Eight strictly correlated electrons in a dome-shaped dot with a Gaussian core

In the continuous plane, eight electrons have a density ρ that is the sum of a part ∝ exp(−r²), holding 6, and a part ∝ (1 − r²/16)² for r < 4, holding 2. Pairs at distance d repel with w = 1/d. V is the least mean repulsion of any plan, a joint distribution of the 8 positions with density ρ.

Bounds on V are rounded outwards (lower ones down, upper ones up), and percentages come from the printed numbers unless stated otherwise.

A first bound uses only ∫r²ρ = 6·1 + 2·4 = 14. As Σ_{i<j} d² = 8Σ|r_i|² − |Σr_i|², the mean d² of the 28 pairs is at most (2/7)·14 = 4, and since w is falling and convex in d², V is at least 28 times w at that d²: V ≥ 14.0.

Upper bounds. The mean number N(r) within r is 1, 2, … at r = 0.412, 0.610, 0.788, 0.972, 1.18, 1.46, 1.96. Cut ρ into 1600 thin annuli of equal weight, deal them into 200 equally likely configurations, optimize each one's angles and rotate it at random. Placing electrons at N(r) = t, 1 + t, 2 + t, … for 0 < t < 1 gives V ≤ 19.5019, the zigzag t, 2 − t, 2 + t, 4 − t, 4 + t, … gives 19.3987, and annealing the deal gives 19.3666 (4 s).

Lower bounds. Suppose w ≥ g = u(r) + u(r′) + Σ_{l≤L} K_l(r, r′) cos lθ at all radii and mutual angles θ, where each kernel K_l is positive semidefinite. Summed over all pairs and self-pairs, its term is a sum of squared multipole moments, which average at least those of ρ (zero for l > 0). So V ≥ 7∫ρu + ½∬ρρK₀ − ½Σ∫ρK_l(r, r). A semidefinite program finds g in 18 radial splines, and interval arithmetic checks it everywhere, lowering it slightly where needed. Gaps to the best plan are relative to its repulsion:
L | unknowns | V ≥ | gap | time | g at r = r′ = 0.97
0 | 171 | 14.9449 | 23% | 4 s | 0.515
1 | 342 | 18.3020 | 5.5% | 6 s | 0.720 + 0.271 cos θ
2 | 513 | 19.1445 | 1.1% | 8 s | 0.831 + 0.426 cos θ + 0.110 cos 2θ
3 | 684 | 19.3344 | 0.17% | 8 s | 0.891 + 0.515 cos θ + 0.172 cos 2θ + 0.043 cos 3θ
4 | 855 | 19.3389 | 0.14% | 8 s | 0.905 + 0.535 cos θ + 0.188 cos 2θ + 0.054 cos 3θ + 0.007 cos 4θ
6 | 1197 | 19.3402 | 0.14% | 12 s | 0.903 + 0.533 cos θ + 0.187 cos 2θ + 0.053 cos 3θ + 0.006 cos 4θ
Terms of g under 0.0005 in size are left out.

So 19.3402 ≤ V ≤ 19.3666. What follows is uncertified. In the best plan, multipole fluctuations account for 3% of the unrounded gap (l = 0), 11% (l = 1), 14% (l = 2) and 3% (l = 3). The rest is any other l, w − g on the plan's pairs, and discretization.

The bound's derivative approximates the Kantorovich potential v = δV/δρ; a trap −v would balance the repulsion. The last three columns are averages over the best plan, for an electron at r and for the count within r:
r | N(r) | ρ | v − v(2.9) | r² × outward force | distance to nearest neighbour | count's variance
0.18 | 0.20 | 2.0 | 5.47 | 0.04 | 0.75 | 0.16
0.31 | 0.59 | 1.9 | 5.26 | 0.19 | 0.72 | 0.24
0.49 | 1.37 | 1.6 | 4.82 | 0.68 | 0.78 | 0.23
0.63 | 2.11 | 1.4 | 4.40 | 1.25 | 0.78 | 0.55
0.76 | 2.84 | 1.2 | 3.99 | 1.87 | 0.81 | 0.28
0.9 | 3.62 | 0.96 | 3.53 | 2.56 | 0.87 | 0.30
1 | 4.14 | 0.81 | 3.22 | 3.07 | 0.92 | 0.16
1.2 | 5.07 | 0.55 | 2.63 | 3.99 | 0.99 | 0.56
1.4 | 5.80 | 0.36 | 2.12 | 4.71 | 1.1 | 0.16
1.7 | 6.57 | 0.19 | 1.48 | 5.46 | 1.3 | 0.26
2.3 | 7.37 | 0.063 | 0.582 | 6.29 | 1.7 | 0.28
2.9 | 7.79 | 0.027 | 0 | 6.65 | 2.2 | 0.17

How closely the rounded series for g follow w at r = r′ = 0.97:
θ | w | L = 1 | L = 2 | L = 4 | L = 6
15° | 3.949 | 0.982 | 1.338 | 1.626 | 1.620
30° | 1.992 | 0.955 | 1.255 | 1.459 | 1.455
45° | 1.347 | 0.912 | 1.132 | 1.238 | 1.236
60° | 1.031 | 0.856 | 0.989 | 1.021 | 1.020
75° | 0.847 | 0.790 | 0.846 | 0.846 | 0.845
90° | 0.729 | 0.720 | 0.721 | 0.724 | 0.722
105° | 0.650 | 0.650 | 0.625 | 0.645 | 0.644
120° | 0.595 | 0.585 | 0.563 | 0.594 | 0.593
150° | 0.534 | 0.485 | 0.517 | 0.532 | 0.532
180° | 0.515 | 0.449 | 0.515 | 0.511 | 0.510

Each program's dual is a relaxed pair distribution. In any plan 8 + 2⟨Σ_{i<j} cos lθ⟩ is a mean square, but these distributions need to keep it nonnegative only for l ≤ L:
l | L = 1 | L = 2 | L = 4 | L = 6 | plan
1 | 0.4 | 0.1 | 0.2 | 0.2 | 0.1
2 | −42 | 2.2 | 0.9 | 1.0 | 0.6
3 | 26 | −30 | 4 | 5 | 5
4 | 46 | 33 | 2.1 | 1.1 | 1.5
5 | −17 | 1.4 | 19 | 19 | 22
6 | −13 | 26 | 11 | 17 | 8

Some of the plan's configurations, as radii and angles from the outermost, with their repulsion before rounding:
2.6 at 0°, 2.2 at 116°, 1.1 at 256°, 0.97 at 189°, 0.84 at 325°, 0.78 at 40°, 0.67 at 116°, 0.13 at 251°: repulsion 19.0
2.5 at 0°, 1.8 at 93°, 1.2 at 251°, 1.1 at 183°, 0.87 at 319°, 0.68 at 34°, 0.59 at 118°, 0.22 at 244°: repulsion 19.3
2.2 at 0°, 1.7 at 85°, 1.3 at 245°, 1.2 at 175°, 0.87 at 311°, 0.60 at 26°, 0.57 at 115°, 0.29 at 235°: repulsion 19.6
1.8 at 0°, 1.7 at 79°, 1.4 at 252°, 1.3 at 181°, 0.75 at 312°, 0.67 at 123°, 0.50 at 35°, 0.34 at 222°: repulsion 19.8
2.0 at 0°, 1.6 at 125°, 1.4 at 284°, 1.2 at 195°, 0.94 at 59°, 0.53 at 347°, 0.48 at 247°, 0.39 at 130°: repulsion 19.8